Charge transfer with four strictly correlated electrons on 6 sites of a face-centred cubic lattice

A finite lattice model has four electrons, at most two per site. With coordinates in units of 1/√2, the sites are A (1,0,0), B (0,1,0), C (2,1,0), D (1,2,0), E (0,0,1), F (1,1,1). The Coulomb pair energy 120/r is rounded to w = 120, 85, 69 at squared distances r² = 1, 2, 3. A pair on one site has w = 180. For 0 ≤ x ≤ 1 the mean occupations are ρ = A 0.4, B x, C 0.7, D 0.8, E 0.7, F 1.4 − x. A plan is a mixture of configurations (lists of occupied sites) with these means, and V(x) is the least mean repulsion of any plan.

The pair energies are
    A   B   C   D   E   F
A 180 120 120  85 120 120
B     180  85 120 120 120
C         180 120  69 120
D             180  69 120
E                 180 120
F                     180

Lower bounds. For a potential u on the sites, let c be the least of repulsion minus summed u over the 90 configurations. Averaging over a plan gives V(x) ≥ c + Σ u_i ρ_i(x), a line of slope u_B − u_F. Each u below is optimal at the stated x, and a configuration that attains c is in brackets.
1. At x = 0, u = (51, 16, 35, 0, 0, 111) has c = 685 − 213 = 472 (ABCF) and Σuρ = 200.3 − 95x, so V ≥ 672.3 − 95x.
2. At x = 1, u = (51, 51, 0, 0, 0, 51) has c = 634 − 102 = 532 (ABCE) and Σuρ = 91.8, so V ≥ 623.8.
3. Lines 1 and 2 cross at x ≈ 0.51, where u = (51, 51, 35, 35, 0, 86) has c = 685 − 223 = 462 (ABCF) and Σuρ = 193.3 − 35x, so V ≥ 655.3 − 35x.
4. Lines 1 and 3 cross at x ≈ 0.28, where u = (51, 51, 35, 35, 0, 111) has c = 685 − 248 = 437 (ABCF) and Σuρ = 228.3 − 60x, so V ≥ 665.3 − 60x.

Upper bounds. At both ends, and wherever the highest line changes, a plan attains it:
x = 0: 0.5 CDEF + 0.2 ADFF + 0.1 ACFF + 0.1 ADEF + 0.1 CEFF costs 0.5·618 + 0.2·745 + 0.1·780 + 0.1·634 + 0.1·729 = 672.3.
Lines 1 and 4, x = 7/35 = 0.2: 0.5 CDEF + 0.2 ADEF + 0.1 ABCF + 0.1 ADFF + 0.1 BCFF costs 0.5·618 + 0.2·634 + 0.1·685 + 0.1·745 + 0.1·745 = 653.3.
Lines 4 and 3, x = 10/25 = 0.4: 0.5 CDEF + 0.2 ABDF + 0.1 ABCF + 0.1 ADEF + 0.1 BCEF costs 0.5·618 + 0.2·685 + 0.1·685 + 0.1·634 + 0.1·634 = 641.3.
Lines 3 and 2, x = 31.5/35 = 0.9: 0.4 BCDE + 0.3 ABDF + 0.2 BCEF + 0.1 ACDE costs 0.4·583 + 0.3·685 + 0.2·634 + 0.1·583 = 623.8.
x = 1: 0.5 BCDE + 0.2 ABDF + 0.1 ABCF + 0.1 ABDE + 0.1 BCEF costs 0.5·583 + 0.2·685 + 0.1·685 + 0.1·634 + 0.1·634 = 623.8.
Mixing neighbouring plans attains it in between, so V is exact throughout. Its greatest sag below its end-to-end chord is 11.6, and relative to that the largest gap was 118% with 2 lines and 25% with 3.

At a kink two potentials are optimal, so their difference stops a combination of counts n from fluctuating:
x | slope | in every optimal plan
0.2 | −95 → −60 | n(BD) = 1
0.4 | −60 → −35 | n(F) = 1
0.9 | −35 → 0 | n(ABE) = 2
For any bias b between −95 and −60, V(x) − bx is least at x = 0.2.